A metal ion with 23 nuclei, in a field

An electron spin 1/2 has H = 200 Sᶻ + Σ A S·I (model values, MHz) with 4 × ¹H (I = 1/2, A = 8), 6 × ³¹P (I = 1/2, A = 5), 6 × ¹⁴N (I = 1, A = 3), 6 × ¹H (I = 1/2, A = −4) and 1 × ⁵¹V (I = 7/2, A = −12). Bound the lowest energy E at M = Sᶻ + Σ Iᶻ = −13, 0 and 9.

Bounds are rounded outwards (lower ones down, upper ones up), and the pieces' minima and the coefficients in Hψ/ψ are rounded down. Gains and percentages come from the printed bounds.

A star of bonds has no sign problem, so by Perron–Frobenius each group's total spin K is maximal in the lowest state, K = (2, 3, 6, 3, 7/2). Give each a piece A S·K + βSᶻ − μm, with m = Sᶻ + Kᶻ. These sum to H − μM if Σβ = 200 + 4μ, and then E ≥ μM + the sum of their minima. Their lower Breit–Rabi levels are −A/4 − μm − ½√(A²(K+½)² + 2Aβm + β²), or AK/2 ± β/2 − μm in the stretched states m = ±(K+½). With μ = 0, β = (88, 64, 48, 0, 0) gives E ≥ −52.636 − 39.988 − 33.416 − 6.000 − 21.000 = −153.04 at every M.

Barta's bound is E ≥ min Hψ/ψ for any ψ > 0, with the off-diagonal elements made negative. View a group as 2K qubits with n up, and take ψ = Π zⁿ. To the diagonal energy, flip-flops add −Σ|A|z(2K − n)/2 with the electron up, and −Σ|A|n/(2z) with it down.

M = −13. The basis state Sᶻ = −1/2, Kᶻ = (2, −2, −6, −3, −7/2) gives E ≤ −(200 + 8×2 − 5×2 − 3×6 + 4×3 + 12×7/2)/2 = −121. With μ = −3 the minima are:
  A = 8, β = 95, at m = 3/2: −2 + 4.5 − ½√(20² + 2280 + 95²) ≥ −51.595
  A = 5, β = 87, at m = −7/2 (stretched): 7.5 − 43.5 − 10.5 ≥ −46.500
  A = 3, β = 33, at m = −13/2 (stretched): 9 − 16.5 − 19.5 ≥ −27.000
  A = −4, β = −10, at m = −7/2 (stretched): −6 + 5 − 10.5 ≥ −11.500
  A = −12, β = −17, at m = −4 (stretched): −21 + 8.5 − 12 ≥ −24.500
So E ≥ −51.595 − 46.500 − 27.000 − 11.500 − 24.500 + 39 = −122.095. With z = (7.9, 3, 0.81, 0.37, 0.64), Hψ/ψ is at least:
  electron up, Σn = 4: −114.8 + 35.6n₁ + 10n₂ + 2.715n₃ − 1.26n₄ − 2.16n₅, least at (0, 0, 0, 0, 4): −123.44
  electron down, Σn = 5: −102.5 − 4.507n₁ − 3.334n₂ − 3.352n₃ − 3.406n₄ − 3.375n₅, least at (4, 0, 0, 1, 0): −123.934
So E ≥ −123.934 by Barta. Diagonalizing 195 states certifies [−121.6225, −121.6224], with ⟨Kᶻ⟩ ≈ (1.90, −1.96, −5.96, −3.00, −3.49).

M = 0. The basis state Sᶻ = −1/2, Kᶻ = (2, 3, 2, −3, −7/2) gives E ≤ −(200 + 8×2 + 5×3 + 3×2 + 4×3 + 12×7/2)/2 = −145.5. With μ = −1.4 the minima are:
  A = 8, β = 68.7, at m = 3/2: −2 + 2.1 − ½√(20² + 1648.8 + 68.7²) ≥ −41.036
  A = 5, β = 49.6, at m = 5/2: −1.25 + 3.5 − ½√(17.5² + 1240 + 49.6²) ≥ −29.399
  A = 3, β = 91.7, at m = 3/2: −0.75 + 2.1 − ½√(19.5² + 825.3 + 91.7²) ≥ −47.677
  A = −4, β = −6.3, at m = −7/2 (stretched): −6 + 3.15 − 4.9 ≥ −7.750
  A = −12, β = −9.3, at m = −4 (stretched): −21 + 4.65 − 5.6 ≥ −21.950
So E ≥ −41.036 − 29.399 − 47.677 − 7.750 − 21.950 = −147.812. With z = (4.86, 4.86, 4.86, 1, 1), Hψ/ψ is at least:
  electron up, Σn = 17: −189.64 + 23.44n₁ + 14.65n₂ + 8.79n₃, least at (0, 0, 4, 6, 7): −154.48
  electron down, Σn = 18: −102.5 − 4.824n₁ − 3.015n₂ − 1.809n₃, least at (4, 6, 8, 0, 0): −154.358
So E ≥ −154.48 by Barta. Diagonalizing 3530 states certifies [−146.3572, −146.3571], with ⟨Kᶻ⟩ ≈ (1.98, 2.93, 2.07, −2.99, −3.48).

M = 9. The basis state Sᶻ = −1/2, Kᶻ = (2, 3, 6, 2, −7/2) gives E ≤ −(200 + 8×2 + 5×3 + 3×6 − 4×2 + 12×7/2)/2 = −141.5. With μ = 2.1 the minima are:
  A = 8, β = 56, at m = 3/2: −2 − 3.15 − ½√(20² + 1344 + 56²) ≥ −40.079
  A = 5, β = 40, at m = 5/2: −1.25 − 5.25 − ½√(17.5² + 1000 + 40²) ≥ −33.455
  A = 3, β = 28, at m = 11/2: −0.75 − 11.55 − ½√(19.5² + 924 + 28²) ≥ −35.149
  A = −4, β = 59.4, at m = 3/2: 1 − 3.15 − ½√(14² − 712.8 + 59.4²) ≥ −29.589
  A = −12, β = 25, at m = −4 (stretched): −21 − 12.5 + 8.4 ≥ −25.100
So E ≥ −40.079 − 33.455 − 35.149 − 29.589 − 25.100 + 18.9 = −144.472. With z = (6.088, 9.527, 16.55, 14.16, 1.449), Hψ/ψ is at least:
  electron up, Σn = 26: −666.491 + 28.352n₁ + 26.317n₂ + 26.325n₃ + 26.32n₄ + 2.694n₅, least at (0, 6, 7, 6, 7): −147.536
  electron down, Σn = 27: −102.5 − 4.658n₁ − 2.763n₂ − 1.591n₃ + 1.858n₄ + 1.859n₅, least at (4, 6, 12, 5, 0): −147.512
So E ≥ −147.536 by Barta. Diagonalizing 1059 states certifies [−142.2097, −142.2096], with ⟨Kᶻ⟩ ≈ (1.99, 3.00, 6.00, 1.99, −3.48).

Each bound's distance from the upper end of E's enclosure, relative to that end's gain below the basis state. The last two bounds optimize a log ψ that is quadratic in the n's:
M | gain | pieces | Barta | quadratic, lower | quadratic, upper
−13 | 0.6224 | 76% | 371% | −121.851 (37%) | −121.6188 (0.58%)
0 | 0.8571 | 170% | 948% | −146.761 (47%) | −146.3518 (0.62%)
9 | 0.7096 | 319% | 751% | −142.550 (48%) | −142.2066 (0.42%)